LiH₃⁵⁺ as an irregular cluster: a lower bound from the local energy, built term by term

An electron moves around these fixed nuclei, with positions (x, y, z) in bohr:
  1: charge 3 at (0.1, −0.1, 0)
  2: charge 1 at (0.1, 1.1, 0.6)
  3: charge 1 at (−0.6, 0.9, −0.7)
  4: charge 1 at (−1.6, 0.4, 0.4)
E is the ground-state energy. In atomic units, without the constant repulsion between the nuclei, H = −∇²/2 + V, where V is the sum over the nuclei of −(charge)/(distance from the nucleus). Write Δ for ∇².
A variational calculation with many Gaussians gives E ≈ −6.541 (computed). The task is to prove a lower bound without a basis set.

Terms that are alike share a coefficient, and are written as sums:
  Σ is over all the nuclei
  Σ_A is over nucleus 1
  Σ_B is over nucleus 2
  Σ_C is over nucleus 3
  Σ_D is over nucleus 4
  Σ_K is over the pair (1, 2), 1.3 apart
  Σ_L is over the pair (1, 3), 1.4 apart
  Σ_M is over the pair (2, 3), 1.5 apart
  Σ_N is over the pair (3, 4), 1.6 apart
  Σ_O is over the pair (1, 4), 1.8 apart
  Σ_P is over the pair (2, 4), 1.8 apart
  Σ_T is over the triple (1, 2, 3)
Inside a sum, a, b and d are the electron's distances from the first, second and third nucleus. So |∇a| = 1 and Δa = 2/a, and c = ∇a·∇b is the cosine of the angle between the directions to the two nuclei. Also r² = x² + y² + z².

The local energy of φ = exp(−S) is
  W = Hφ/φ = V + ΔS/2 − |∇S|²/2.
For any state ψ, integration by parts gives ⟨ψ|H − W|ψ⟩ = ∫|∇ψ − ψ∇φ/φ|²/2 ≥ 0, so E ≥ inf W (Barta's inequality). Here S must be finite inside the region. It may have cusps, but no kink across a surface, which would add a delta function to W. W is concave in the coefficients of S, so optimizing them is a convex problem with one constraint for each configuration, and only a few constraints are active. Adding a multiple of f to S changes W at the rate Δf/2 − ∇S·∇f. It can raise the best bound by at most its coefficient times the sum of these rates, weighted by the active constraints' Lagrange multipliers. Limits are for ε → 0⁺. Where W diverges, the constraint is that its leading coefficient is not negative, and the rates are those of that coefficient. The rates use the printed coefficients. Multipliers and optimized values are only computed. The multipliers add up to 1, apart from those where W diverges, and negligible ones are left out. “Proved” means that W ≥ the bound was verified for all configurations by interval arithmetic on boxes, with 1/r as a coordinate far away, and with each pole bounded through its coefficient. Proved bounds are rounded down, and the gaps and their percentages come from the bounds and E as printed.

Start with S = α Σ_A(a) + β Σ_B(a) + γ Σ_C(a) + δ Σ_D(a), a product of orbitals on all the nuclei. W's poles at the nuclei must not be negative, so α ≥ 3, β ≥ 1, γ ≥ 1 and δ ≥ 1. But far away all the ∇a are parallel, so |∇S|² tends to at least 36, and the best bound is only −18. S needs each cusp only near its own nucleus.

Each new term comes from a scan of simple ones, with additive constants sized from the variational calculation. Every candidate in turn is added, with all the coefficients roughly optimized, and one is picked by how close its bound comes to the computed E, with a penalty for a long formula. The other candidates shown are sampled afterwards, favouring those that gain, but leaving out any that beat it or nearly tie. Pairs of the candidates shown are tried too, though some may be skipped. A pair is kept only if it looks clearly better than those tried that include the term picked and have no tiny coefficient. The search also tries dropping a term that it added earlier. These tries are reported only when they are adopted.

Round 1. About 480 candidates are tried for a term ηf, including these:
  f = y/(0.2 + r²)², Δf = 24r²y/(0.2 + r²)⁴ − 20y/(0.2 + r²)³.
  f = ln(5 Σ_A(exp(−1.5a)) + Σ_B(exp(−1.5a)) + Σ_C(exp(−1.5a)) + Σ_D(exp(−1.5a))).
  f = ln(Σ(exp(−3a))), for which, with m for the sum, ∇m = Σ((−3 exp(−3a))∇a), Δm = Σ((9 − 6/a) exp(−3a)) and Δf = Δm/m − |∇m|²/m².
  f = y/(0.5 + r²)², Δf = 24r²y/(0.5 + r²)⁴ − 20y/(0.5 + r²)³.
With all the coefficients optimized again:
  f | best η | bound
  y/(0.2 + r²)² | no gain (meaning under about 1% of what is left to gain)
  ln(5 Σ_A(exp(−1.5a)) + Σ_B(exp(−1.5a)) + Σ_C(exp(−1.5a)) + Σ_D(exp(−1.5a))) | −1.2 | −6.64
  ln(Σ(exp(−3a))) | −0.40 | −6.82
  y/(0.5 + r²)² | no gain
Keep ln(5 Σ_A(exp(−1.5a)) + Σ_B(exp(−1.5a)) + Σ_C(exp(−1.5a)) + Σ_D(exp(−1.5a))), so that S = α Σ_A(a) + β Σ_B(a) + γ Σ_C(a) + δ Σ_D(a) + η ln(5 Σ_A(exp(−1.5a)) + Σ_B(exp(−1.5a)) + Σ_C(exp(−1.5a)) + Σ_D(exp(−1.5a))).
With η = −1.21, δ = 0.017, γ = 0.024, β = 0.03 and α = 1.33, E ≥ −6.648 is proved, which leaves a gap of 0.11 to the computed E.
At the optimum, the active constraints are:
  (1) (−0.19, −0.04, 0.31), 0.43 from nucleus 1: multiplier 0.35
  (2) (0.28, 0.17, −0.25), 0.41 from nucleus 1: multiplier 0.34
  (3) (0.18, −0.28, −0.08), 0.21 from nucleus 1: multiplier 0.28
  (4) (0.08, 1.24, 0.66), 0.15 from nucleus 2: multiplier 0.02
  (5) (−0.21, −0.21, −0.19), 0.38 from nucleus 1: multiplier 0.01

Round 2. About 470 candidates are tried for a term ζf, including these:
  f = 1/(0.2 + r²), Δf = 8r²/(0.2 + r²)³ − 6/(0.2 + r²)².
  f = Σ_N(ln(0.05 + (a − b)²)), Δf = Σ_N(4(a − b)/(a(0.05 + (a − b)²)) − 4(a − b)/(b(0.05 + (a − b)²)) + 4(1 − c)/(0.05 + (a − b)²) + 8(a − b)²(c − 1)/(0.05 + (a − b)²)²).
  f = Σ_K((a − b)²), Δf = Σ_K(12 − 4a/b − 4b/a − 4c).
  f = Σ_O((a − b)²/(a + b)²), Δf = Σ_O(4(a − b)/(a(a + b)²) − 4(a − b)/(b(a + b)²) + 4(1 − c)/(a + b)² − 4(a − b)²/(a(a + b)³) − 4(a − b)²/(b(a + b)³) + 12(1 + c)(a − b)²/(a + b)⁴).
  f = Σ_M(ab/(a + b)), Δf = Σ_M(2a/(b(a + b)) + 2b/(a(a + b)) + 2c/(a + b) − 2a(2 + c)/(a + b)² − 2b(2 + c)/(a + b)² + 4ab(1 + c)/(a + b)³).
  f = Σ_K(ln(0.2 + ab)), Δf = Σ_K(2a/(b(0.2 + ab)) + 2b/(a(0.2 + ab)) + 2c/(0.2 + ab) − a²/(0.2 + ab)² − b²/(0.2 + ab)² − 2abc/(0.2 + ab)²).
With all the coefficients optimized again:
  f | rates at (1), (2), (3), (4), (5) | weighted sum | best ζ | bound
  1/(0.2 + r²) | 5.7, 8.5, 6.1, 2.0, 5.0 | 6.7 | 0.0024 | −6.634
  Σ_N(ln(0.05 + (a − b)²)) | 25, −7.6, −2.8, −0.64, −0.71 | 5.4 | 0.00066 | −6.643
  Σ_K((a − b)²) | 4.78, 3.97, −10.2, −15.7, −1.99 | −0.17 | no gain
  Σ_O((a − b)²/(a + b)²) | 2.2, 1.1, −0.77, 0.24, 1.8 | 0.95 | 0.033 | −6.624
  Σ_M(ab/(a + b)) | 0.169, 0.407, −1.05, 2.40, −0.0374 | −0.049 | no gain
  Σ_K(ln(0.2 + ab)) | −1.9, −2.2, −0.16, 6.1, −3.2 | −1.4 | −0.0080 | −6.638
Keep Σ_O((a − b)²/(a + b)²), so that S = α Σ_A(a) + β Σ_B(a) + γ Σ_C(a) + δ Σ_D(a) + η ln(5 Σ_A(exp(−1.5a)) + Σ_B(exp(−1.5a)) + Σ_C(exp(−1.5a)) + Σ_D(exp(−1.5a))) + ζ Σ_O((a − b)²/(a + b)²).
With ζ = 0.03, η = −1.23, δ = 0.008, γ = 0.024, β = 0.03 and α = 1.333, E ≥ −6.627 is proved, which leaves a gap of 0.086.
At the optimum, the active constraints are:
  (1) (0.33, 0.28, −0.29), 0.53 from nucleus 1: multiplier 0.42
  (2) (−0.15, −0.09, 0.46), 0.52 from nucleus 1: multiplier 0.31
  (3) (0.1, −0.23, 0), 0.13 from nucleus 1: multiplier 0.15
  (4) (−0.25, −0.24, −0.26), 0.46 from nucleus 1: multiplier 0.09
  (5) (0.06, 1.34, 0.69), 0.26 from nucleus 2: multiplier 0.03
  (6) (0.1 + ε, −0.1, 0), on nucleus 1: εW → α − 1.41η − 2.2ζ − 3 (to three digits), multiplier 0.19

Round 3. About 470 candidates are tried for a term κf, including these:
  f = ln(Σ(exp(−2.5a))), for which, with m for the sum, ∇m = Σ((−2.5 exp(−2.5a))∇a), Δm = Σ((6.25 − 5/a) exp(−2.5a)) and Δf = Δm/m − |∇m|²/m².
  f = Σ_M(ln(0.5 + (a − b)²)), Δf = Σ_M(4(a − b)/(a(0.5 + (a − b)²)) − 4(a − b)/(b(0.5 + (a − b)²)) + 4(1 − c)/(0.5 + (a − b)²) + 8(a − b)²(c − 1)/(0.5 + (a − b)²)²).
  f = Σ_N(a/(1 + b)), Δf = Σ_N(2/(a(1 + b)) − 2a/(b(1 + b)²) − 2c/(1 + b)² + 2a/(1 + b)³).
  f = ln(Σ_A(exp(−3a)) + Σ_B(exp(−3a)) + Σ_C(exp(−3a)) + 30 Σ_D(exp(−3a))).
  f = (x³ − 3xy²)/(0.05 + r²)², Δf = −36x³/(0.05 + r²)³ + 108xy²/(0.05 + r²)³ + 24r²x³/(0.05 + r²)⁴ − 72r²xy²/(0.05 + r²)⁴.
  f = Σ_L(a/(a + b)), Δf = Σ_L(2/(a(a + b)) − 2(2 + c)/(a + b)² − 2a/(b(a + b)²) + 4a(1 + c)/(a + b)³).
  f = ln(Σ_A(exp(−3a)) + Σ_B(exp(−3a)) + Σ_C(exp(−3a)) + 2 Σ_D(exp(−3a))).
With all the coefficients optimized again:
  f | rates at (1), (2), (3), (4), (5), (6) | weighted sum | best κ | bound
  ln(Σ(exp(−2.5a))) | 2.68, 2.78, −10.1, 2.35, −1.29, −2.33 | 0.20 | 0.12 | −6.607
  Σ_M(ln(0.5 + (a − b)²)) | 2.9, −0.98, 2.1, −2.1, −2.7, 0 | 0.96 | 0.0019 | −6.623
  Σ_N(a/(1 + b)) | 0.56, −0.81, −0.50, 0.14, −0.27, 0 | −0.086 | −0.13 | −6.616
  ln(Σ_A(exp(−3a)) + Σ_B(exp(−3a)) + Σ_C(exp(−3a)) + 30 Σ_D(exp(−3a))) | 3.96, 1.36, −10.2, 2.35, −0.411, −2.58 | 0.26 | no gain
  (x³ − 3xy²)/(0.05 + r²)² | 11, 0.48, 120, −14, −0.14, 0 | 22 | 0.000058 | −6.623
  Σ_L(a/(a + b)) | −0.73, −0.41, 2.1, −0.62, −0.19, 0.71 | −0.045 | no gain
  ln(Σ_A(exp(−3a)) + Σ_B(exp(−3a)) + Σ_C(exp(−3a)) + 2 Σ_D(exp(−3a))) | 3.6, 3.6, −13, 2.9, −1.8, −2.9 | 0.33 | 0.079 | −6.601
Keep ln(Σ_A(exp(−3a)) + Σ_B(exp(−3a)) + Σ_C(exp(−3a)) + 2 Σ_D(exp(−3a))), so that S = α Σ_A(a) + β Σ_B(a) + γ Σ_C(a) + δ Σ_D(a) + η ln(5 Σ_A(exp(−1.5a)) + Σ_B(exp(−1.5a)) + Σ_C(exp(−1.5a)) + Σ_D(exp(−1.5a))) + ζ Σ_O((a − b)²/(a + b)²) + κ ln(Σ_A(exp(−3a)) + Σ_B(exp(−3a)) + Σ_C(exp(−3a)) + 2 Σ_D(exp(−3a))).
With κ = 0.08, ζ = 0.035, η = −1.54, δ = 0.001, γ = 0.014, β = 0.02 and α = 1.138, E ≥ −6.604 is proved, which leaves a gap of 0.063.
At the optimum, the active constraints are:
  (1) (0.35, 0.14, −0.27), 0.44 from nucleus 1: multiplier 0.5
  (2) (−0.07, −0.2, 0.32), 0.38 from nucleus 1: multiplier 0.29
  (3) (−0.09, −0.28, 0.01), 0.26 from nucleus 1: multiplier 0.12
  (4) (−0.74, 0.11, 0.35), 0.91 from nucleus 4: multiplier 0.06
  (5) (0.04, 1.35, 0.68), 0.27 from nucleus 2: multiplier 0.03
  (6) (0.1 + ε, −0.1, 0), on nucleus 1: εW → α − 1.41η − 2.2ζ − 2.88κ − 3 (to three digits), multiplier 0.54

Round 4. About 470 candidates are tried for a term νf, including these:
  f = Σ_M((a − b)²), Δf = Σ_M(12 − 4a/b − 4b/a − 4c).
  f = Σ_L(a/(0.5 + b)), Δf = Σ_L(2/(a(0.5 + b)) − 2a/(b(0.5 + b)²) − 2c/(0.5 + b)² + 2a/(0.5 + b)³).
  f = Σ_T(ln(a + b + d)).
  f = Σ_P((a − b)²/(a + b)²), Δf = Σ_P(4(a − b)/(a(a + b)²) − 4(a − b)/(b(a + b)²) + 4(1 − c)/(a + b)² − 4(a − b)²/(a(a + b)³) − 4(a − b)²/(b(a + b)³) + 12(1 + c)(a − b)²/(a + b)⁴).
With all the coefficients optimized again:
  f | rates at (1), (2), (3), (4), (5), (6) | weighted sum | best ν | bound
  Σ_M((a − b)²) | 1.3, 0.29, 0.90, 1.3, −4.0, 0 | 0.80 | 0.0040 | −6.599
  Σ_L(a/(0.5 + b)) | −0.408, −0.150, 0.367, −0.714, −0.692, 0.524 | 0.016 | no gain
  Σ_T(ln(a + b + d)) | −0.051, −0.68, −0.67, −0.76, −1.2, 0.36 | −0.19 | −0.12 | −6.587
  Σ_P((a − b)²/(a + b)²) | −0.079, 0.26, 0.25, −0.16, 0.23, 0 | 0.063 | no gain
Keep Σ_T(ln(a + b + d)), so that S = α Σ_A(a) + β Σ_B(a) + γ Σ_C(a) + δ Σ_D(a) + η ln(5 Σ_A(exp(−1.5a)) + Σ_B(exp(−1.5a)) + Σ_C(exp(−1.5a)) + Σ_D(exp(−1.5a))) + ζ Σ_O((a − b)²/(a + b)²) + κ ln(Σ_A(exp(−3a)) + Σ_B(exp(−3a)) + Σ_C(exp(−3a)) + 2 Σ_D(exp(−3a))) + ν Σ_T(ln(a + b + d)).
With ν = −0.12, κ = 0.086, ζ = 0.03, η = −1.58, δ = 0.007, γ = 0.055, β = 0.058 and α = 1.131, E ≥ −6.589 is proved, which leaves a gap of 0.048.
At the optimum, the active constraints are:
  (1) (−0.0826, −0.4281, −0.042), 0.38 from nucleus 1: multiplier 0.484
  (2) (0.29, 0.15, −0.22), 0.38 from nucleus 1: multiplier 0.31
  (3) (−0.08, 0.62, 0.13), 0.70 from nucleus 2: multiplier 0.2
  (4) (−0.8, −0.11, 0.44), 0.95 from nucleus 4: multiplier 0.006
  (5) (0.1 + ε, −0.1, 0), on nucleus 1: εW → α − 1.41η − 2.2ζ − 2.88κ + 0.364ν − 3 (to three digits), multiplier 0.6

Round 5. About 460 candidates are tried for a term τf, including these:
  f = Σ_O(ln(a + b)), Δf = Σ_O(2/(a(a + b)) + 2/(b(a + b)) − 2(1 + c)/(a + b)²).
  f = x²y²/(0.5 + r²)², Δf = 2x²/(0.5 + r²)² + 2y²/(0.5 + r²)² − 44x²y²/(0.5 + r²)³ + 24r²x²y²/(0.5 + r²)⁴.
  f = Σ_K(ab/(1 + a + b)), Δf = Σ_K(2a/(b(1 + a + b)) + 2b/(a(1 + a + b)) + 2c/(1 + a + b) − 2a(2 + c)/(1 + a + b)² − 2b(2 + c)/(1 + a + b)² + 4ab(1 + c)/(1 + a + b)³).
  f = Σ_B(ln(0.2 + a²)), Δf = Σ_B(6/(0.2 + a²) − 4a²/(0.2 + a²)²).
  f = 1/(0.2 + r²).
  f = ln(Σ(exp(−1.5a))), for which, with m for the sum, ∇m = Σ((−1.5 exp(−1.5a))∇a), Δm = Σ((2.25 − 3/a) exp(−1.5a)) and Δf = Δm/m − |∇m|²/m².
With all the coefficients optimized again:
  f | rates at (1), (2), (3), (4), (5) | weighted sum | best τ | bound
  Σ_O(ln(a + b)) | −0.28, −0.97, −0.25, 0.48, 0.55 | −0.15 | −0.069 | −6.5786
  x²y²/(0.5 + r²)² | 0.22, −0.0031, 0.38, 0.29, 0 | 0.18 | 0.012 | −6.5851
  Σ_K(ab/(1 + a + b)) | −0.40, −0.27, 0.15, −0.74, 0.57 | 0.090 | 0.038 | −6.5851
  Σ_B(ln(0.2 + a²)) | −2.80, 0.619, 5.87, −1.46, 0 | 0.0019 | no gain
  1/(0.2 + r²) | 10, 7.7, 7.4, 4.9, 0 | 8.7 | 0.00083 | −6.5793
  ln(Σ(exp(−1.5a))) | 1.26, 0.507, −0.687, 0.601, −1.14 | −0.051 | no gain
Keep Σ_O(ln(a + b)), so that S = α Σ_A(a) + β Σ_B(a) + γ Σ_C(a) + δ Σ_D(a) + η ln(5 Σ_A(exp(−1.5a)) + Σ_B(exp(−1.5a)) + Σ_C(exp(−1.5a)) + Σ_D(exp(−1.5a))) + ζ Σ_O((a − b)²/(a + b)²) + κ ln(Σ_A(exp(−3a)) + Σ_B(exp(−3a)) + Σ_C(exp(−3a)) + 2 Σ_D(exp(−3a))) + ν Σ_T(ln(a + b + d)) + τ Σ_O(ln(a + b)).
With τ = −0.07, ν = −0.14, κ = 0.084, ζ = 0.02, η = −1.554, δ = 0.042, γ = 0.063, β = 0.066 and α = 1.185, E ≥ −6.58 is proved, which leaves a gap of 0.039.
At the optimum, the active constraints are:
  (1) (0.46, 0, −0.27), 0.46 from nucleus 1: multiplier 0.325
  (2) (−0.04, −0.43, 0.11), 0.37 from nucleus 1: multiplier 0.31
  (3) (−0.111, 0.538, 0.032), 0.67 from nucleus 1: multiplier 0.23
  (4) (−0.1, −0.07, 0.06), 0.21 from nucleus 1: multiplier 0.13
  (5) (0.05, 1.46, 0.73), 0.39 from nucleus 2: multiplier 0.005
  (6) (0.1 + ε, −0.1, 0), on nucleus 1: εW → α − 1.41η − 2.2ζ − 2.88κ + 0.364ν + 0.55τ − 3 (to three digits), multiplier 0.46

Round 6. About 460 candidates are tried for a term ξf, including these:
  f = ln(2 Σ_A(exp(−2.5a)) + Σ_B(exp(−2.5a)) + Σ_C(exp(−2.5a)) + Σ_D(exp(−2.5a))).
  f = Σ_M(ab/(1 + a + b)), Δf = Σ_M(2a/(b(1 + a + b)) + 2b/(a(1 + a + b)) + 2c/(1 + a + b) − 2a(2 + c)/(1 + a + b)² − 2b(2 + c)/(1 + a + b)² + 4ab(1 + c)/(1 + a + b)³).
  f = ln(0.03 Σ_A(exp(−2.5a)) + Σ_B(exp(−2.5a)) + Σ_C(exp(−2.5a)) + Σ_D(exp(−2.5a))).
  f = Σ_D(a²/(0.5 + a)), Δf = Σ_D(6/(0.5 + a) − 6a/(0.5 + a)² + 2a²/(0.5 + a)³).
  f = Σ_L((a − b)⁴), Δf = Σ_L(8(a − b)³/a − 8(a − b)³/b + 24(1 − c)(a − b)²).
One more from the sample is left out, because its weighted sum of rates is unreliable.
With all the coefficients optimized again:
  f | rates at (1), (2), (3), (4), (5), (6) | weighted sum | best ξ | bound
  ln(2 Σ_A(exp(−2.5a)) + Σ_B(exp(−2.5a)) + Σ_C(exp(−2.5a)) + Σ_D(exp(−2.5a))) | 2.55, 1.43, 1.76, −4.06, 1.88, −2.41 | 0.050 | no gain
  Σ_M(ab/(1 + a + b)) | −0.27, −0.90, 0.85, 0.48, −0.42, 0 | −0.11 | −0.11 | −6.5734
  ln(0.03 Σ_A(exp(−2.5a)) + Σ_B(exp(−2.5a)) + Σ_C(exp(−2.5a)) + Σ_D(exp(−2.5a))) | 2.7, 3.8, −3.4, −2.1, 1.6, −0.71 | 0.68 | 0.021 | −6.5726
  Σ_D(a²/(0.5 + a)) | −2.23, 0.315, 1.12, 3.26, −1.17, 0 | 0.048 | no gain
  Σ_L((a − b)⁴) | 11.3, −5.25, 1.67, 17.4, 0.0120, −11.1 | −0.41 | no gain
Keep ln(0.03 Σ_A(exp(−2.5a)) + Σ_B(exp(−2.5a)) + Σ_C(exp(−2.5a)) + Σ_D(exp(−2.5a))), so that S = α Σ_A(a) + β Σ_B(a) + γ Σ_C(a) + δ Σ_D(a) + η ln(5 Σ_A(exp(−1.5a)) + Σ_B(exp(−1.5a)) + Σ_C(exp(−1.5a)) + Σ_D(exp(−1.5a))) + ζ Σ_O((a − b)²/(a + b)²) + κ ln(Σ_A(exp(−3a)) + Σ_B(exp(−3a)) + Σ_C(exp(−3a)) + 2 Σ_D(exp(−3a))) + ν Σ_T(ln(a + b + d)) + τ Σ_O(ln(a + b)) + ξ ln(0.03 Σ_A(exp(−2.5a)) + Σ_B(exp(−2.5a)) + Σ_C(exp(−2.5a)) + Σ_D(exp(−2.5a))).
With ξ = 0.02, τ = −0.09, ν = −0.14, κ = 0.07, ζ = 0.013, η = −1.53, δ = 0.0596, γ = 0.079, β = 0.084 and α = 1.1883, E ≥ −6.574 is proved, which leaves a gap of 0.033.

In all, S = 1.1883 Σ_A(a) + 0.084 Σ_B(a) + 0.079 Σ_C(a) + 0.0596 Σ_D(a) − 1.53 ln(5 Σ_A(exp(−1.5a)) + Σ_B(exp(−1.5a)) + Σ_C(exp(−1.5a)) + Σ_D(exp(−1.5a))) + 0.013 Σ_O((a − b)²/(a + b)²) + 0.07 ln(Σ_A(exp(−3a)) + Σ_B(exp(−3a)) + Σ_C(exp(−3a)) + 2 Σ_D(exp(−3a))) − 0.14 Σ_T(ln(a + b + d)) − 0.09 Σ_O(ln(a + b)) + 0.02 ln(0.03 Σ_A(exp(−2.5a)) + Σ_B(exp(−2.5a)) + Σ_C(exp(−2.5a)) + Σ_D(exp(−2.5a)))
gives E ≥ −6.574. The gap is 0.50% of the binding energy, −E.